Free energy of a sixteen-vertex model on the square lattice

Each edge of the infinite square lattice is empty (0) or carries a bond (1). A vertex has Boltzmann weight 1 with no bond, two bonds in line or three bonds; 3 with one bond or four bonds; and is otherwise forbidden. Bound κ = lim Z^(1/N), where Z sums these weights on a rectangle of N vertices, with the outgoing edges free. The free energy per vertex is −kT ln κ.

Bounds are rounded outwards (lower ones down, upper ones up), and the gaps between them come from the printed numbers.

Let λₙ and μₙ be the growth factors of Z per row on an open strip and on a cylinder, with rows of n vertices. Building Z column by column instead uses a matrix S that is symmetric, because the weights are mirror symmetric. Rayleigh's principle for S, with half of a strip as trial vector, gives κ^(n−m) ≥ λₙ/λₘ for even m < n, and tr Sⁿ gives κⁿ ≤ μₙ for even n (Calkin–Wilf).

Each growth factor is the top eigenvalue of a transfer matrix T, in which a row stands for the n edges that lead to the next. Rows equivalent under spatial symmetry form one class. Entry (i, j) sums the weights of all rows of class j that can follow one of class i. Rows that are forbidden, or that nothing can follow, are left out.

With no vertices a row is one free edge, so λ₀ = 2.
Strip of 1, on 0, 1: T = [8 4; 4 6], so λ₁ = 7 + √17 ≈ 11.123.
Strip of 2, on 00, 01, 11: T = [32 32 10; 16 34 10; 10 20 20] has the characteristic factor x³ − 86x² + 1596x − 8120, so λ₂ ≈ 62.565.
Cylinder of 2, joined both ways round, on 00, 01, 11: T = [20 8 10; 4 20 6; 10 12 12] has the characteristic factor x² − 48x + 484, so μ₂ = 24 + 2√23 ≈ 33.592.
Strip of 3, on 000, 001, 010, 011, 101, 111: T = [128 128 64 80 28 28; 64 124 40 68 52 22; 64 80 96 80 28 18; 40 68 40 98 22 32; 28 104 28 44 68 28; 28 44 18 64 28 68] maps (22, 17, 17, 13, 13, 10) to (7764, 5976, 5984, 4596, 4596, 3546), so 5976/17 ≤ λ₃ ≤ 3546/10. Numerically, λ₃ ≈ 352.62.
Cylinder of 3, on 000, 001, 011, 111: T = [56 120 30 28; 40 72 64 12; 10 64 60 16; 28 36 48 40] maps (46, 35, 26, 27) to (8312, 6348, 4692, 4876), so 4692/26 ≤ μ₃ ≤ 6348/35. Numerically, μ₃ ≈ 180.92.
Strip of 4, on 0000, 0001, 0010, 0011, 0101, 0110, 0111, 1001, 1011, 1111: T = [512 512 512 320 224 160 224 136 128 82; 256 520 272 224 272 112 170 184 212 58; 256 272 544 272 320 160 160 64 166 42; 160 224 272 402 172 72 170 76 234 68; 112 272 320 172 354 88 154 136 174 48; 160 224 320 144 176 320 256 82 84 52; 112 170 160 170 154 128 324 58 116 108; 136 368 128 152 272 82 116 296 248 52; 64 212 166 234 174 42 116 124 276 92; 82 116 84 136 96 52 216 52 184 232] maps (57, 44, 44, 34, 34, 34, 26, 34, 26, 20) to (113592, 87460, 87556, 67356, 67420, 67484, 51844, 67348, 51828, 39938), so 67348/34 ≤ λ₄ ≤ 39938/20. Numerically, λ₄ ≈ 1988.1.
Cylinder of 4, on 0000, 0001, 0011, 0101, 0111, 1111: T = [272 448 400 128 112 82; 112 448 224 148 196 30; 100 224 310 84 188 28; 64 296 168 214 164 24; 28 196 188 82 204 52; 82 120 112 48 208 136] maps (34, 26, 20, 20, 15, 14) to (34284, 26256, 20316, 20308, 15236, 14132), so 34284/34 ≤ μ₄ ≤ 20316/20. Numerically, μ₄ ≈ 1012.2.

Each eigenvalue lies between a Rayleigh quotient and the largest ratio (Tv)ᵢ/vᵢ of a positive vector (Collatz–Wielandt), and what follows uses those enclosures unrounded, or the exact values. The table takes the best m, and gives the least gap so far in ln κ over the estimated entropy, Δ ≈ 0.939 per vertex.
n | m | κ ≥ | κ ≤ | gap/Δ | time
1 | 0 | 5.5615 | – | – | <0.01 s
2 | 0 | 5.5930 | 5.7959 | 3.8% | <0.01 s
3 | 2 | 5.6360 | – | 3.0% | <0.01 s
4 | 2 | 5.6370 | 5.6406 | 0.068% | <0.01 s
5 | 4 | 5.6383 | – | 0.043% | <0.01 s
6 | 4 | 5.638375 | 5.638455 | 0.0015% | <0.01 s
7 | 6 | 5.638414 | – | 0.00077% | <0.01 s
8 | 6 | 5.6384154 | 5.6384175 | 4.0×10⁻⁵% | <0.01 s
9 | 8 | 5.63841661 | – | 1.7×10⁻⁵% | <0.01 s
10 | 8 | 5.638416639 | 5.638416694 | 1.0×10⁻⁶% | <0.01 s

The trial vector may also weight the states 0, 1 along each side of the strip: (4, 3) lifts √(λ₂/λ₀) from 5.59307 to 5.63795, and (4, 3) lifts √(λ₄/λ₂) from 5.637037 to 5.638402.

Altogether 1.7296032883 ≤ ln κ ≤ 1.7296032981. With all weights raised to the powers 1 ∓ 0.0002, μ₁₀ gives κ ≤ 5.637525441 and κ ≤ 5.639308149. As ln κ is convex in that power, chords to κ ≥ 5.638416639 bound its slope, the mean log weight per vertex: 0.79035 ≤ ⟨ln w⟩ ≤ 0.79051. So the entropy has 0.93909 ≤ ln κ − ⟨ln w⟩ ≤ 0.93926.